A quadrilateral in the magnetic field B = 3

The vertices are (0, 0), (2, 1), (3, 3) and (0, 3). Bound the lowest eigenvalue λ₁ of the continuum (−i∇ − A)², with curl A = B and hard walls.

Bounds, including that on |A|, are rounded outwards (lower ones down, upper ones up). Percentages come from the printed bounds.

The flux is 3×6/2π = 2.86 quanta. Take A = B(0.1x − 0.5y + 0.9, 0.5x − 0.1y − 0.3).

corner | A/B | squared
(0, 0) | (0.9, −0.3) | 0.9
(2, 1) | (0.6, 0.6) | 0.72
(3, 3) | (−0.3, 0.9) | 0.9
(0, 3) | (−0.6, −0.6) | 0.72

So |A| ≤ 0.949B, and by the triangle inequality no √λₙ moves faster than 0.949 per unit of B. If the bound so carried for level n exceeds Ritz value n − 1, Lehmann–Goerisch restores tight lower bounds below n. Each step thus spends at least one level. At B = 0, where Lehmann–Goerisch starts the chain from Liu's bound on a higher level, 3.5555 ≤ λ₁ ≤ 3.5556. Each row carries one bound to the next field, checks it against the Ritz value below it, and encloses λ₁ there.

at the old B | new B | carried bound | Ritz | λ₁
λ₁₉ ≥ 50.12 | 0.18 | (√50.12 − 0.17082)² ≥ 47.73 | λ₁₈ ≤ 47.45 | 3.558 to 3.559
λ₁₈ ≥ 47.22 | 0.32 | (√47.22 − 0.13286)² ≥ 45.41 | λ₁₇ ≤ 45.15 | 3.564 to 3.565
λ₁₇ ≥ 44.92 | 0.46 | (√44.92 − 0.13286)² ≥ 43.15 | λ₁₆ ≤ 42.99 | 3.574 to 3.575
λ₁₆ ≥ 42.66 | 0.5 | (√42.66 − 0.03796)² ≥ 42.16 | λ₁₅ ≤ 41.92 | 3.577 to 3.578
λ₁₅ ≥ 41.71 | 0.76 | (√41.71 − 0.24674)² ≥ 38.58 | λ₁₄ ≤ 38.21 | 3.606 to 3.607
λ₁₄ ≥ 38.13 | 0.88 | (√38.13 − 0.11388)² ≥ 36.73 | λ₁₃ ≤ 36.51 | 3.623 to 3.624
λ₁₃ ≥ 36.41 | 1.1 | (√36.41 − 0.20878)² ≥ 33.93 | λ₁₂ ≤ 33.65 | 3.662 to 3.663
λ₁₂ ≥ 33.61 | 1.34 | (√33.61 − 0.22776)² ≥ 31.02 | λ₁₁ ≤ 30.71 | 3.713 to 3.714
λ₁₁ ≥ 30.67 | 1.52 | (√30.67 − 0.17082)² ≥ 28.80 | λ₁₀ ≤ 28.59 | 3.758 to 3.759
λ₁₀ ≥ 28.55 | 1.72 | (√28.55 − 0.1898)² ≥ 26.55 | λ₉ ≤ 26.42 | 3.814 to 3.815
λ₉ ≥ 26.34 | 2 | (√26.34 − 0.26572)² ≥ 23.68 | λ₈ ≤ 23.46 | 3.904 to 3.905
λ₈ ≥ 23.43 | 2.26 | (√23.43 − 0.24674)² ≥ 21.10 | λ₇ ≤ 20.96 | 3.999 to 4.000
λ₇ ≥ 20.94 | 2.52 | (√20.94 − 0.24674)² ≥ 18.74 | λ₆ ≤ 18.64 | 4.104 to 4.105
λ₆ ≥ 18.60 | 2.9 | (√18.60 − 0.36062)² ≥ 15.61 | λ₅ ≤ 15.46 | 4.277 to 4.278
λ₅ ≥ 15.45 | 3 | (√15.45 − 0.0949)² ≥ 14.71 | λ₄ ≤ 13.18 | 4.32654 to 4.32657

After 15 steps with 661 quintic functions (3.0 s), 4.32654 ≤ λ₁ ≤ 4.32657, a width of 0.0039% of the magnetic shift, which is about 4.32657 − 3.5555 = 0.77107. Also 6.976 ≤ λ₂ ≤ 6.977 and 10.40 ≤ λ₃ ≤ 10.41. The Landau bound λ₁ ≥ B reaches 69% of λ₁, and the diamagnetic bound, which is the field-free 3.5555, reaches 82%. Uncertified, the field-free state has the position covariance C ≈ [0.191, 0.035; 0.035, 0.191], so its shift B² det C/tr C ≈ 0.831 in the best linear gauge is 1.08 times the true one.